Weighted clusters for the spin-3/2 Heisenberg model on a modulated dice lattice, J = (1, 0.5)

Spins 3/2 sit on an infinite dice lattice with a periodic pattern of couplings. Its 2D cell has three sites (A, B, C), and B(1,0) is B shifted by (1,0) cells. Each cell's six bonds form two symmetry classes:
class 1, J₁ = 1: A–B, A–B(1,0), A–B(0,1) (making a connected net)
class 2, J₂ = 0.5: A–C, A–C(−1,0), A–C(0,−1) (making a connected net)
H = Σ J Sᵢ·Sⱼ counts each bond once, with ħ = 1. Bound the ground-state energy per site, e.

Bounds are rounded outwards (lower ones down, upper ones up), and a tiny safety margin can shift even round values. Gaps and percentages come from the printed numbers.

Let c₁, c₂ be the means of ⟨S·S⟩ over each class. Then e = c₁ + 0.5 c₂. Adding angular momenta shows 3c₁ + c₂ ≥ −21/2 on a four-arm star (A, B, C, B(1,0), B(0,1)) and 3c₁ + 3c₂ ≥ −15 on a six-arm star (A, B, C, B(1,0), B(0,1), C(−1,0), C(0,−1)). Multiplying by 0.25 and 1/12 and summing gives e ≥ −3.8750.

Any state bounds e from above. These repeat a unit along the given cell vectors, perhaps with commuting or disjoint gates on top, so that interval arithmetic can evaluate them on the infinite lattice.
optimized unit | repeated by | e ≤
three unentangled spins | (1,0) (0,1) | −3.375 + 10⁻⁶
three spins with 6 commuting gates exp(−iθSᶻSᶻ), one a bond, in local axes | (1,0) (0,1) | −3.6479
one 8-site and one 1-site cluster | (1,1) (1,−2) | −3.5601
one 8-site and one 1-site cluster joined by three 2-site gates | (1,1) (1,−2) | −3.6418

For Anderson's cluster bound, spread one cell's total couplings, 3 for c₁ and 1.5 for c₂, over the matching terms in a cluster, to make an operator W. Averaged over its symmetry copies, ⟨W⟩ = 3e in the ground state, so e ≥ λ/3 for its lowest eigenvalue λ. The weights can be tuned, and other terms added with weights that cancel over equivalent places, since neither changes that average. These are five of 25 clusters tried with tuned weights, each the best trade-off of bound and simplicity in its size range, except IV, picked as a weaker contrast:
I, a class-2 bond with two of its seven neighbours: A, C, B(1,0), B(0,1)
II, a class-1 bond with three of its seven neighbours: A, B, C, B(1,0), B(0,1)
III, A with five of its six neighbours: A, B, C(−1,0), C(0,−1), B(1,0), B(0,1)
IV, a square with two of its ten neighbours: A, B, A(−1,0), C(−1,0), B(0,1), B(−1,1)
V, A with five of its six neighbours and two further sites: A, B, C(−1,0), C(0,−1), B(1,0), B(0,1), A(−1,0), A(0,−1)

The table has certified lower bounds on e, with the number of free weights in brackets. The gap is from a row's best bound to the best trial state's energy, relative to that energy's magnitude, 3.6479.
cluster | sites | bonds by class | equal weights | tuned weights | added pair terms | added four-site terms | gap | seconds
I | 4 | 2+1 | −4.1251 | none free | none free | none free | 13% | <0.1
II | 5 | 3+1 | −3.9555 | −3.9555 (1) | −3.9555 (4) | −3.9555 (5) | 8.4% | <0.1
III | 6 | 3+2 | −3.8327 | −3.8327 (1) | −3.8327 (6) | −3.8327 (12) | 5.1% | 0.2
IV | 6 | 4+2 | −4.0782 | −4.0756 (1) | −4.0550 (6) | −4.0550 (12) | 11% | 0.6
V | 8 | 5+4 | −3.9682 | −3.8309 (3) | −3.8300 (12) | not run | 5.0% | 20
On V, tuned weights close 43% of the gap from −3.9682 and added pair terms 0.28%. The 5 sites of II beat the 6 of IV by 0.0995.

Number the sites of III from 1 to 6. Equal weights put 1 for c₁ on 1–2, 1–5, 1–6; 0.75 for c₂ on 1–3, 1–4. For total Sᶻ = 4, 5, 6, 7, 8, W's lowest levels are −11.4980, −11.4980, −11.4980, −5.2100, 1.9955, and no other sector goes below the least of them. Interval Cholesky factorization proves W ≥ −11.4981, so e ≥ −3.8327.

The best lower bound is the table's entry for V with added pair terms, whose certificate isn't printed. So −3.8300 ≤ e ≤ −3.6479, which is 0.2729 to 0.4550 below the unentangled state's −3.375. Quantum Monte Carlo on 972 sites at temperature 1/20 gives an uncertified −3.6937 ± 0.0007, 75% of the way from the lower bound to the upper.
uncertified mean | optimum of cluster V | best trial state | difference × coefficient in e
c₁ | −2.5860 | −2.4694 | 0.1166
c₂ | −2.4880 | −2.3571 | 0.0655
The last column adds up to 0.1821, which is cluster V's gap.

Retuning cluster III, without added terms, at other values of J₂ gives these bounds, beside its uncertified means:
J₂ | e ≥ | c₁ | c₂
−0.1 | −2.9751 | −2.75 | 2.25
0.1 | −2.9328 | −2.74 | −1.95
0.3 | −3.3587 | −2.68 | −2.27
0.7 | −4.3353 | −2.54 | −2.57
0.9 | −4.8568 | −2.48 | −2.64
1.3 | −5.9365 | −2.37 | −2.75
Used as a trial state at another J₂, the original ground state has energy e + (c₂)(J₂ − 0.5), which can't be below that row's bound. Since e ≤ −3.6479, J₂ = 1.3 gives c₂ ≥ (−5.9365 + 3.6479)/0.8 ≥ −2.861 and J₂ = 0.1 gives c₂ ≤ (−2.9328 + 3.6479)/(−0.4) ≤ −1.787.